⁸⁶Tc in the g9/2–d5/2 shell model with pairing and quadrupole forces, spin 0

⁸⁶Tc is modelled as three protons and three neutrons outside an inert ⁸⁰Zr core, in the finite basis of the orbits 0g9/2 and 1d5/2 at ε = 0 and 3 MeV. They interact only through isovector pairing of time-reversed states, with G = 0.15 MeV (so that a J = 0 pair in one orbit gains (j + ½)G), and the force −0.02 MeV·(r₁r₂/b²)² P₂(cos θ₁₂) between distinct nucleons, for oscillator orbitals of length b. Bound E, the lowest of the 304 levels with spin I = 0.

After allowing for any numerical error, bounds are rounded outwards (lower ones down, upper ones up). Gaps come from the printed numbers.

Diagonal elements of the interaction V, in MeV:
g9/2–g9/2, J = 0…9: −0.90, −0.13, −0.10, −0.05, −0.002, 0.04, 0.07, 0.07, 0.03, −0.08
g9/2–d5/2, J = 2…7: −0.11, −0.04, 0.04, 0.04, 0.11, −0.17 (T = 0) and −0.12, −0.04, 0.02, 0.10, −0.003, 0.04 (T = 1)
d5/2–d5/2, J = 0…5: −0.59, −0.09, −0.01, 0.06, 0.07, −0.05
Between J = 0 pairs in g9/2, d5/2, V ≈ [−0.90, −0.71; −0.71, −0.59].

Average over all determinants of protons (g9/2)³, neutrons (g9/2)³. Pair counts times means of the unrounded V, isospin 0 then 1, are 4.95·(−0.013) + 10.05·(−0.0004) for g9/2–g9/2. With Σε = 0, this centroid, taken without regard to spin, is −0.07.

H is the sum over 15 pairs of V + (ε₁ + ε₂)/5, whose lowest eigenvalues, with their (J, T), are at least −1.181 (0, 1), −0.142 (1, 0), −0.107 (2, 1) and −0.081 (9, 0). So E ≥ 15·(−1.181) ≥ −17.72. By Yang's bound one pair state holds at most 6·28/(2·32) = 21/8 pairs, so filling the multiplets gives E ≥ (63/8)·(−1.181) + (57/8)·(−0.142) ≥ −10.32.

Minimizing ⟨H⟩ over two-body density matrices that obey necessary conditions gives a lower bound. Coupled to good angular momentum, the matrix has 44 entries, with ⟨I²⟩ = 0. D, Q and G require ⟨O†O⟩ ≥ 0 for O = aa, a†a† and a†a, and T1 and T2 require ⟨O†O + OO†⟩ ≥ 0 for a†a†a† and a†a†a, in blocks labelled by the rank and isospin of O. Where a row's optimum clearly violates a block not yet imposed, one is named.
conditions | blocks, largest size | E ≥ | gap | violated eigenvalue | time
D | 16, 3 | −10.89 | 302% | G(1, 1): −0.48 | 20 ms
DQ | 32, 3 | −10.89 | 302% | G(1, 1): −0.48 | 30 ms
DG | 36, 4 | −3.59 | 31% | T2(5/2, 1/2): −0.089 | 50 ms
DQG | 52, 4 | −3.59 | 31% | T2(5/2, 1/2): −0.089 | 70 ms
+T1 | 76, 16 | −3.59 | 31% | T2(5/2, 1/2): −0.089 | 0.1 s
+T2 | 103, 50 | −3.12 | 13% | – | 1 s
From above, diagonalization (21,396 states, 1 s) gives −2.76. So −3.12 ≤ E ≤ −2.76 MeV, with the lower bound from the +T2 row, whose own certificate isn't printed. Gaps to that upper bound are shares of 2.69 MeV, the trial state's gain below the centroid.

In the trial state, the DQG certificate's squares make up its gap of 0.83 MeV (G 62%, D 38%). Of its 20 G blocks, these matter most. Listed, from unrounded values, are the lowest eigenvalue at the DQ optimum, the MeV lost if the block is dropped, its squares' value in the trial state, and the main transitions in its leading square (where that is well determined).
block | eigenvalue | loss | value | transitions
(0, 1) | −0.10 | 0.81 | 0.25 | 59% g9/2→g9/2, 41% d5/2→d5/2
(7, 0) | −0.46 | 0.30 | 0.03 | 91% d5/2→g9/2, 5% g9/2→g9/2
(3, 0) | −0.29 | 0.26 | 0.01 | 44% g9/2→g9/2, 41% d5/2→d5/2, 15% d5/2→g9/2
(9, 0) | −0.46 | 0.23 | 0.01 | 100% g9/2→g9/2
(5, 0) | −0.43 | 0.17 | 0.03 | 61% d5/2→d5/2, 37% d5/2→g9/2
(1, 1) | −0.48 | 0.070 | 0.15 | 81% g9/2→g9/2, 19% d5/2→d5/2
(2, 0) | −0.29 | 0.062 | 0.02 | 93% d5/2→g9/2, 7% g9/2→d5/2
(1, 0) | −0.21 | 0.045 | 0.004 | –

The orbits' occupations (uncertified), and the number of pairs in the fullest J = 0 isotriplet:
optimum | g9/2 | d5/2 | pairs
DQ | 5.36 | 0.64 | 8.86
DQG | 5.86 | 0.14 | 3.00
+T1 | 5.86 | 0.14 | 3.00
+T2 | 5.89 | 0.11 | 2.85
diagonalization | 5.92 | 0.08 | 2.72

With ⟨H⟩ ≤ −2.76 added, the last rung proves that the lowest state has, on average, 5.56 to 6.00 nucleons in g9/2 and 0.00 to 0.44 in d5/2.